One qubit and two modes with anisotropic and longitudinal coupling

With Pauli matrices X, Y, Z and untruncated oscillators a and b, in units of a's quantum,
H = a†a + 1.5b†b + [(0.4X − 0.2iY)a† + h.c.] + 0.4Z(b + b†).
Bound the ground energy E from below, by sums of squares and by constraints on the ground state's moments.

Bounds are rounded outwards (lower ones down, upper ones up). Gaps and percentages come from the printed numbers, unless stated otherwise.

H is real and commutes with Z(−1)^(a†a). A Ritz state with up to 6 quanta gives E ≤ −0.36363114, which is S ≈ 0.364 below the uncoupled level at 0. Dropping the squares A†A with A = 0.4X − 0.2iY + a and 1.5A†A with A = (4/15)Z + b leaves −23/75 − 0.16Z, so E ≥ −0.4667, a gap of 0.28 S.

Any other squares A†A may be dropped too, if what remains acts on the qubit alone. Letting A combine a, a†, b, b† and qubit operators of the same symmetry gives −0.4115, closing 54% of that gap. Further terms in A, the best pair first, with the runners-up in brackets:
iYb and iYb†: −0.3827, 81% closed (in their place, the pair with iYa would reach about −0.3827 and that with Xb −0.3865).
Za and Za†: −0.3648, 99% closed (in their place, the pair with Xb would reach about −0.3804 and that with Xa −0.3804).

Pruned and rounded, such a certificate is H = R + Σ Qᵢⱼvᵢ†vⱼ, with Q positive semidefinite and given by its lower triangle:
v = (X, iY, a, a†, Za, Za†, iYb, iYb†),
Q = [0.321; 0.014, 0.005; 0.316, 0.04, 0.576; 0.068, 0.002, 0.054, 0.018; −0.175, 0.014, −0.014, −0.054, 0.39; 0.063, 0.002, 0.054, 0.014, −0.054, 0.016; −0.342, 0.003, −0.013, −0.071, 0.013, −0.048, 1.484; −0.058, −0.003, −0.071, −0.013, 0.048, −0.013, 0, 0.016].
Expanding reproduces H's terms with oscillators, for example:
Xa: 0.316 + 0.068 + 0.014 + 0.002 = 0.4
iYa: 0.175 + 0.063 − 0.04 + 0.002 = 0.2
Zb: 0.342 + 0.058 = 0.4
a†a: 0.576 + 0.018 + 0.39 + 0.016 = 1
b†b: 1.484 + 0.016 = 1.5
b: 0.003 − 0.003 = 0
a²: 0.054 − 0.054 = 0
Za²: 0.054 − 0.054 = 0
Za†a: −2·0.014 + 2·0.014 = 0
Xab: 0.048 − 0.048 = 0
What remains is R = −0.376, so E ≥ −0.376. This short version closes 88% of the first gap.

Allowing every A that is linear in the oscillators is the same as minimizing ⟨H⟩ over moments of degree 2 with all ⟨A†A⟩ ≥ 0, and gives −0.3648. An eigenstate also has ⟨[H, O]⟩ = 0, which that optimum violates. For example, with shares from unrounded bounds:
[H, Zb] = −0.4 − 1.5Zb − 0.4(Xab − Xa†b) − 0.8i(Yab + Ya†b) has the mean 0.010. Imposed alone, it closes 4.0% of what is left.
[H, Xa] = −0.4 − 0.2Z − Xa + 0.4(Za² − Za†a) + 0.8i(Yab + Yb†a) has the mean 0.0048. Imposed alone, it closes 1.0% of what is left.
[H, iYa] = −0.2 − 0.4Z − iYa − 0.8(Za² + Za†a − Xab − Xb†a) has the mean −0.0039. Imposed alone, it closes under 1% of what is left.
A ground state has ⟨O†[H, O]⟩ ≥ 0 as well, since O cannot lower its energy. The cases that limit the fourth moments are
O = a²: ⟨0.8Xa†²a − 0.4iYa†²a + 2a†²a²⟩ ≤ 0.
O = ab: ⟨0.4(Za†b†a + Xa†b†b) − 0.2iYa†b†b + 2.5a†b†ab⟩ ≤ 0.
O = b²: ⟨0.8Zb†²b + 3b†²b²⟩ ≤ 0.

In the table O runs over the products whose commutator fits the degree, and ⟨Oᵢ†[H, Oⱼ]⟩ is a positive matrix.
constraints | moments | lower bound | gap/S | time
degree 2: squares | 17 | −0.3648 | 0.0032 | 8 ms
and [H, O] | 17 | −0.36461 | 0.0027 | 10 ms
and O†[H, O] | 17 | −0.36461 | 0.0027 | 10 ms
degree 4: squares alone | 75 | −0.3648 | 0.0032 | 30 ms
and O†[H, O] for O = a², ab, b² | 75 | −0.3636338 | 7.3e-6 | 30 ms
and [H, O] | 75 | −0.3636325 | 3.7e-6 | 30 ms
and O†[H, O] | 75 | −0.36363116 | 5.5e-8 | 50 ms
Squares of degree 4 alone gain nothing, as their quartic terms cannot cancel. The solver's residuals are bounded with the ground state's ‖aᵏψ‖ ≤ 0.6ᵏ and ‖bᵏψ‖ ≤ (4/15)ᵏ, which follow from taking those powers for O. Maximizing ⟨H⟩ under the last row's constraints gives E ≤ −0.3636221 with no trial state.

With ⟨H⟩ held below the Ritz bound, the sixth row encloses these moments of the equal mixture of ground states:
moment | first row's optimum (uncertified) | proved
⟨Xa⟩ | −0.397 | [−0.3945, −0.3944]
⟨iYa⟩ | −0.328 | [−0.3282, −0.3281]
⟨Zb⟩ | −0.196 | [−0.1917, −0.1916]
⟨a²⟩ | 0.093 | [0.0921, 0.0922]
⟨a†a⟩ | 0.176 | [0.1744, 0.1745]
⟨b†b⟩ | 0.043 | [0.0414, 0.0415]